Weighted clusters for the spin-1/2 Heisenberg model in a field on the plaquette square lattice, J = (0.6, 1), h = 1.5

Spins 1/2 sit on the infinite plaquette square lattice. Its 2D cell has four sites (A1 to A4), and A2(0,−1) is A2 shifted by (0,−1) cells. Each cell's eight bonds form two symmetry classes:
class 1, J₁ = 0.6: A1–A2, A1–A4, A2–A3, A3–A4 (making squares)
class 2, J₂ = 1: A1–A2(0,−1), A1–A4(−1,0), A2–A3(−1,0), A3–A4(0,1) (making squares)
H = Σ J Sᵢ·Sⱼ − h Σ Sᶻᵢ counts each bond once, with h = 1.5 and ħ = 1. Bound the ground-state energy per site, e.

Bounds are rounded outwards (lower ones down, upper ones up), and a tiny safety margin can shift even round values. Gaps and percentages come from the printed numbers.

Let c₁, c₂ be the means of ⟨S·S⟩ over each class and m that of ⟨Sᶻ⟩ over the sites. Then e = 0.6 c₁ + c₂ − 1.5 m. Let each bond take the field 0.46875 |J| from each end. One bond splits by its total Sᶻ, with levels −0.45, 0.15, −0.13125, 0.43125 in class 1; −0.75, 0.25, −0.21875, 0.71875 in class 2. Term by term, e ≥ −0.45 − 0.75 = −1.2000.

Any state bounds e from above. These repeat a unit along the given cell vectors, perhaps with commuting or disjoint gates on top, so that interval arithmetic can evaluate them on the infinite lattice.
optimized unit | repeated by | e ≤
four unentangled spins | (1,0) (0,1) | −0.5757
four spins with 8 commuting gates exp(−iθSᶻSᶻ), one a bond, in local axes | (1,0) (0,1) | −0.6496
one 16-site cluster | (2,0) (1,−2) | −0.6542
one 16-site cluster joined by three 4-site gates | (2,0) (0,2) | −0.6652

For Anderson's cluster bound, spread one cell's total couplings, 2.4 for c₁, 4 for c₂ and −6 for m, over the matching terms in a cluster, to make an operator W. Averaged over its symmetry copies, ⟨W⟩ = 4e in the ground state, so e ≥ λ/4 for its lowest eigenvalue λ. The weights can be tuned, and other terms added with weights that cancel over equivalent places, since neither changes that average. These are six of 50 clusters tried with tuned weights, each the best trade-off of bound and simplicity in its size range, except V, picked as a weaker contrast:
I, A1 with its four neighbours and one further site: A1, A2(0,−1), A4(−1,0), A3(−1,−1), A2, A4
II, a class-2 bond with its six neighbours: A1, A2(0,−1), A4(−1,0), A3(−1,−1), A4, A3(0,−1), A2, A1(0,−1)
III, A1 with its four neighbours and five further sites: A1, A2(0,−1), A4(−1,0), A3(−1,−1), A2, A4, A3(−1,0), A3(0,−1), A1(−1,0), A1(0,−1)
IV, a class-2 square with its eight neighbours: A1, A2(0,−1), A3(−1,−1), A4(−1,0), A2, A4, A1(−1,0), A1(0,−1), A3(−1,0), A3(0,−1), A2(−1,−1), A4(−1,−1)
V, a class-1 square with its eight neighbours: A1, A2, A3, A4, A1(1,0), A1(0,1), A2(1,0), A2(0,−1), A3(−1,0), A3(0,−1), A4(−1,0), A4(0,1)
VI, a class-2 bond with its six neighbours and six further sites: A1, A2(0,−1), A4(−1,0), A3(−1,−1), A4, A3(0,−1), A2, A1(0,−1), A3(−1,0), A4(−1,−1), A1(−1,0), A2(−1,−1), A1(1,0), A2(1,−1)

The table has certified lower bounds on e, with the number of free weights in brackets. The gap is from a row's best bound to the best trial state's energy, relative to that energy's magnitude, 0.6652.
cluster | sites | bonds by class | equal weights | tuned weights | added pair terms | added three-site terms | gap | seconds
I | 6 | 2+4 | −0.8967 | −0.7365 (4) | −0.7313 (8) | −0.7313 (15) | 9.9% | 0.2
II | 8 | 4+5 | −0.8129 | −0.7122 (7) | −0.7029 (21) | −0.7006 (60) | 5.3% | 1
III | 10 | 6+6 | −0.8104 | −0.7026 (9) | −0.6949 (37) | −0.6918 (174) | 4.0% | 14
IV | 12 | 8+8 | −0.7382 | −0.6956 (2) | −0.6916 (4) | −0.6914 (8) | 3.9% | 3
V | 12 | 8+8 | −0.7680 | −0.7123 (2) | −0.7098 (4) | −0.7093 (8) | 6.6% | 2
VI | 14 | 8+11 | −0.7269 | −0.6911 (16) | −0.6845 (78) | not run | 2.9% | 50
On VI, tuned weights close 58% of the gap from −0.7269 and added pair terms 11%. The 10 sites of III beat the 12 of V by 0.0175.

Number the sites of IV from 1 to 12. Each row's terms share its weight evenly.
for | terms | equal weight | mean in a ground state of that W | tuned weight
c₁ | 1–5, 1–6, 2–8, 2–10, 3–11, 3–12, 4–7, 4–9 | 2.4 | −0.258 | 2.4
c₂ | 1–2, 1–4, 2–3, 3–4 | 2 | −0.343 | 3.8
c₂ | 5–9, 6–10, 7–11, 8–12 | 2 | −0.324 | 0.2
m | 1, 2, 3, 4 | −2 | 0.096 | −4.9
m | 5, 6, 7, 8, 9, 10, 11, 12 | −4 | 0.202 | −1.1
Equal weights let m be 0.096 on site 1 but 0.202 on the equivalent site 5. Tuning gives these two terms the weights −1.2 and −0.14, and both means become 0.167 in a mixture of the tuned W's lowest states. For total Sᶻ = 0, 1, 2, 3, 4, W's lowest levels are −2.6708, −2.7515, −2.7827, −2.7671, −2.6936, and no other sector goes below the least of them. With these rounded weights, interval Cholesky factorization proves W ≥ −2.7827, so e ≥ −0.6957. The table's −0.6956 comes from a separate certificate, with the weights tuned to seven decimals.

That optimum still tells apart operators that the lattice makes equivalent. Added terms equalize the set below, the best of up to four tried, using one of the two further free weights.
added terms | mean beforehand | weight
Sᶻ₁Sᶻ₂, Sᶻ₁Sᶻ₄, Sᶻ₂Sᶻ₃, Sᶻ₃Sᶻ₄ | −0.044 | −1.36
Sᶻ₅Sᶻ₉, Sᶻ₇Sᶻ₁₁, Sᶻ₈Sᶻ₁₂, Sᶻ₆Sᶻ₁₀ | −0.029 | 1.36
The five earlier weights are now 2.4, 4.37, −0.37, −4.71, −1.29. With this rounding, W ≥ −2.7662, so e ≥ −0.6916, a gain of 0.0041.

The best lower bound is the table's entry for VI with added pair terms, whose certificate isn't printed. So −0.6845 ≤ e ≤ −0.6652, which is 0.0895 to 0.1088 below the unentangled state's −0.5757. Diagonalizing 16 sites with periods (2,0) (0,2) gives an uncertified −0.6798.
uncertified mean | optimum of cluster VI | best trial state | difference × coefficient in e
c₁ | −0.2328 | −0.2014 | 0.0188
c₂ | −0.2894 | −0.2822 | 0.0072
m | 0.1703 | 0.1748 | −0.0068
The last column adds up to 0.0192, which differs from cluster VI's gap of 0.0193 owing to rounding.

Retuning cluster IV, without added terms, at other values of h gives these bounds, beside its uncertified means:
h | e ≥ | c₁ | c₂ | m
0 | −0.5914 | −0.28 | −0.42 | 0.00
0.5 | −0.5977 | −0.28 | −0.41 | 0.03
1 | −0.6304 | −0.28 | −0.37 | 0.09
2 | −0.7966 | −0.16 | −0.20 | 0.25
2.5 | −0.9350 | −0.06 | −0.07 | 0.33
3.5 | −1.3501 | 0.25 | 0.25 | 0.50
Used as a trial state at another h, the original ground state has energy e + (−m)(h − 1.5), which can't be below that row's bound. Since e ≤ −0.6652, h = 2 gives m ≤ (−0.7966 + 0.6652)/(−0.5) ≤ 0.263 and h = 1 gives m ≥ (−0.6304 + 0.6652)/0.5 ≥ 0.069.